Temple's bound by hand for the lowest S level of charges −3, −1, +9 with masses 2, 1, ∞

Particles 1, 2 and 3 have charges −3, −1, +9 and masses 2, 1, ∞, and move in continuous space. With ħ = 1,
H = p₁²/4 + p₂²/2 − 27/r₁ − 9/r₂ + 3/r₁₂,
where r₁ and r₂ are measured from particle 3.
The S sector has L = 0 and even parity. Its continuum starts at E∞ = −729, the 1s energy of the pair (1, 3). Enclose its lowest level E₁ with a single exponential, relative to the binding energy B = E∞ − E₁.

Bounds are rounded outwards (lower ones down, upper ones up). Gaps and the final percentages come from the printed numbers.

The next level. Removing the positive term 3/r₁₂ lowers the first levels to −769.5 (1s1s), −739.125 (1s2s) and −733.5 (1s3s). On 1s1s and 1s2s, r₁₂ has the matrix D ≈ [0.1697, −0.06146; −0.06146, 0.6674], and by Cauchy–Schwarz 1/r₁₂ is at least the operator that is D⁻¹ on them and 0 elsewhere (Bazley's projection). Adding 3D⁻¹ to their energies gives [−751.212, 1.684; 1.684, −734.475], with eigenvalues −751.38 and −734.31. 1s3s and the higher states stay put, so, rounding down, E₂ ≥ −734.4. With no level in between, (H − E₁)(H + 734.4) ≥ 0, which is Temple's E₁ ≥ ⟨H⟩ − σ²/(−734.4 − ⟨H⟩) for a state with ⟨H⟩ < −734.4 and variance σ².

An uncorrelated function. Take φ = exp(−54r₁ − 6r₂), with θᵢ the angle at particle i:
Hφ/φ = −747 − 3/r₂ + 3/r₁₂.
Here ⟨1/r₂⟩ = 6 and ⟨1/r₁₂⟩ = 5.886, so ⟨H⟩ ≈ −747.000 − 18.000 + 17.658 = −747.342, which rounds up to −747.34. Also ⟨1/r₁₂²⟩ = 74.7225 − (59049/16000) ln(9) ≈ 66.614, ⟨1/r₂²⟩ = 72 and ⟨1/(r₂r₁₂)⟩ = 61.56. The covariances of 1/r₂ and 1/r₁₂ are
[36.000, 26.244; 26.244, 31.969].
Weighted by the coefficients in Hφ/φ, the diagonal gives 324.0 + 287.7 and the cross terms −472.4, so σ² ≈ 139.3. Subtracting 139.3/12.94 gives −758.11 ≤ E₁ ≤ −747.34.

A correlated function. Take φ = exp(−54r₁ − 6.5r₂ + 0.3r₁₂):
Hφ/φ = −750.1925 − 2.5/r₂ + 2.55/r₁₂ + 8.1 cos θ₁ + 1.95 cos θ₂.
Here ⟨1/r₂⟩ ≈ 6.2060, ⟨1/r₁₂⟩ ≈ 6.0691, ⟨cos θ₁⟩ ≈ 0.11795 and ⟨cos θ₂⟩ ≈ 0.97987, so ⟨H⟩ ≈ −750.1925 − 15.5150 + 15.4762 + 0.9554 + 1.9107 = −747.3652, which rounds up to −747.36. The covariances of 1/r₂, 1/r₁₂, cos θ₁ and cos θ₂ are
[38.671, 27.738, 0.51366, −0.26046; 27.738, 33.744, −0.028618, −0.23775; 0.51366, −0.028618, 0.32990, −0.0044027; −0.26046, −0.23775, −0.0044027, 0.0055992].
Weighted by the coefficients in Hφ/φ, the diagonal gives 241.69 + 219.42 + 21.64 + 0.02 and the cross terms −375.61, so σ² ≈ 107.2. Subtracting 107.2/12.96 gives −755.64 ≤ E₁ ≤ −747.36.

For scale, a separate calculation with 111 Hylleraas terms gives −747.4022 ≤ E₁ ≤ −747.3995, whose upper end gives B ≈ 18.4. These are several choices of exp(−αr₁ − βr₂ + γr₁₂), some tuned on a coarse grid:
choice | α, β, γ | E₁ ≤ | σ² | E₁ ≥ | gap/B
hydrogenic | 54, 9, 0 | −743.52 | 595 | −808.8 | 3.5
tuned for ⟨H⟩ at γ = 0 | 54, 6, 0 | −747.34 | 139.3 | −758.11 | 0.59
tuned for Temple at γ = 0 | 54, 6, 0 | −747.34 | 139.3 | −758.11 | 0.59
tuned for ⟨H⟩ | 54, 6.5, 0.3 | −747.36 | 107.2 | −755.64 | 0.45
tuned for Temple | 54, 6.5, 0.3 | −747.36 | 107.2 | −755.64 | 0.45
exact cusps | 54, 9, 2 | −746.17 | 941 | −826.2 | 4.3

One more term, ψ = (1 + t f) exp(−54r₁ − 6.5r₂ + 0.3r₁₂), with t chosen for the lower bound:
f | t | E₁ ≤ | σ² | E₁ ≥ | gap/B
r₁₂² | −0.24 | −747.354 | 102.3 | −755.26 | 0.43
r₁r₂ cos θ₃ | 0.7 | −747.37 | 97.6 | −754.90 | 0.41
r₂² | 5.4 | −745.54 | 89.8 | −753.61 | 0.44
The table leaves out f = r₁₂, (r₁ − r₂)², r₁r₂, r₁, r₂ and (r₁₂ − r₂), each of which removes under 3% of the lower bound's error. For f = r₂², in Lehmann's form, E₁ ≥ −734.4 + ‖(H + 734.4)ψ‖²/⟨ψ|H + 734.4|ψ⟩ ≈ −734.4 − (275.3 + 29.76t + 1.824t²)/(12.97 + 2.058t + 0.04774t²), which at t = 5.4 is at least −753.61.

Measured from −747.3995, that function's upper bound is 10% of B higher and its lower bound 34% lower, against 120% without repulsion. Bazley's small matrix itself gives E₁ ≥ −751.4, which is 22% lower, and so beats every Temple bound from these one- and two-term functions.